Free energy of a four-state model with exclusions on the square lattice

Each site of the infinite square lattice is in one of the states a, b, c, d. Nearest neighbours may not form the pairs ad, bd, cc or dd, in either order. The states have activities (1, 2, 2, 3). Bound κ = lim Z^(1/N), where Z sums these weights on a rectangle of N sites with free boundaries. The free energy per site is −kT ln κ.

Bounds are rounded outwards (lower ones down, upper ones up). Gaps and percentages come from the printed numbers.

Let λₙ and μₙ be the growth factors of Z per row on an open strip and on a cylinder, with rows of n sites. Building Z column by column instead uses a matrix S that is symmetric, because the weights are mirror symmetric. Rayleigh's principle for S, with half of a strip as trial vector, gives κ^(n−m) ≥ λₙ/λₘ for odd m < n, and tr Sⁿ gives κⁿ ≤ μₙ for even n (Calkin–Wilf).

Each growth factor is the top eigenvalue of a transfer matrix T. Rows equivalent under spatial symmetry form one class, as do those joined by a slash, which continue alike. Entry (i, j) sums the weights of all rows of class j that can follow one of class i. Rows that are forbidden, or that nothing can follow, are left out.

Strip of 1, on a/b, c, d: T = [3 2 0; 3 0 3; 0 2 0] has the characteristic factor x² − 6x + 6, so λ₁ = 3 + √3 ≈ 4.7321.
Strip of 2, on aa/ab/bb, ac/bc, cd: T = [9 12 0; 9 6 6; 0 6 6] has the characteristic factor x³ − 21x² + 648, so λ₂ ≈ 19.252. Closing it changes nothing, so μ₂ = λ₂.
Strip of 3, on aaa/aab/aba/abb/bab/bbb, aac/abc/bac/bbc, aca/acb/bcb, acd/bcd, cac/cbc, cdc, dcd: T = [27 36 18 0 12 0 0; 27 18 18 18 0 0 0; 27 36 0 0 12 12 0; 0 18 0 0 12 12 0; 27 0 18 36 0 0 18; 0 0 18 36 0 0 18; 0 0 0 0 12 12 0] maps (23, 18, 20, 8, 17, 9, 4) to (1833, 1449, 1581, 636, 1341, 720, 312), so 312/4 ≤ λ₃ ≤ 1449/18. Numerically, λ₃ ≈ 79.732.
Cylinder of 3, on aaa/aab/abb/bbb, aac/abc/bbc: T = [27 54; 27 36], so μ₃ = (63 + 9√73)/2 ≈ 69.948.
Strip of 4, on aaaa/aaab/aaba/aabb/abab/abba/abbb/baab/babb/bbbb, aaac/aabc/abac/abbc/baac/babc/bbac/bbbc, aaca/aacb/abca/abcb/acab/acbb/bacb/bbcb, aacd/abcd/bacd/bbcd, acac/acbc/bcac/bcbc, acdc/bcdc, caac/cabc/cbbc, cacd/cbcd, cdcd: T = [81 108 108 0 72 0 36 0 0; 81 54 108 54 36 0 0 36 0; 81 108 54 0 36 36 36 0 0; 0 54 0 0 36 36 36 0 0; 81 54 54 54 36 36 0 36 36; 0 0 54 54 36 36 0 36 36; 81 0 108 108 0 0 0 0 0; 0 54 0 0 36 36 0 36 36; 0 0 0 0 36 36 0 36 36] maps (53, 43, 44, 17, 39, 19, 33, 16, 9) to (17685, 14265, 14589, 5598, 12897, 6282, 10881, 5310, 2988), so 5598/17 ≤ λ₄ ≤ 17685/53. Numerically, λ₄ ≈ 331.87.
Cylinder of 4, on aaaa/aaab/aabb/abab/abbb/bbbb, aaac/aabc/abac/abbc/abcb/bbbc, acac/acbc/bcbc, acdc/bcdc, cdcd: T = [81 216 72 0 0; 81 162 36 36 0; 81 108 36 72 36; 0 54 36 72 36; 0 0 36 72 36] maps (49, 40, 36, 16, 9) to (15201, 12321, 11061, 4932, 2772), so 11061/36 ≤ μ₄ ≤ 15201/49. Numerically, μ₄ ≈ 308.57.

Each eigenvalue lies between a Rayleigh quotient and the largest ratio (Tv)ᵢ/vᵢ of a positive vector (Collatz–Wielandt), and what follows uses those enclosures unrounded, or the exact values. The table takes the best m, and gives the least gap so far in ln κ over the estimated entropy, Δ ≈ 0.91 per site. The time at n = 5 includes finding μ₅.
n | m | κ ≥ | κ ≤ | gap/Δ | time
2 | 1 | 4.0683 | 4.3877 | 8.3% | <0.01 s
3 | 1 | 4.1047 | – | 7.3% | <0.01 s
4 | 3 | 4.1623 | 4.1912 | 0.76% | <0.01 s
5 | 3 | 4.1656 | – | 0.67% | 0.02 s
6 | 5 | 4.1709 | 4.1748 | 0.10% | 0.07 s
7 | 5 | 4.1712 | – | 0.095% | 0.07 s
8 | 7 | 4.17180 | 4.17243 | 0.017% | 2 s
9 | 7 | 4.17183 | – | 0.016% | 2 s

Parity matters here: μ₃^(1/3) = 4.120 is below κ.

Altogether 4.17183 ≤ κ ≤ 4.17243, so 1.42835 ≤ ln κ ≤ 1.42850. Averaging each interaction independently, like Pauling, gives κ ≈ 8 × (33/64)² = 2.1270, whose logarithm lies 74% of Δ below the lower bound.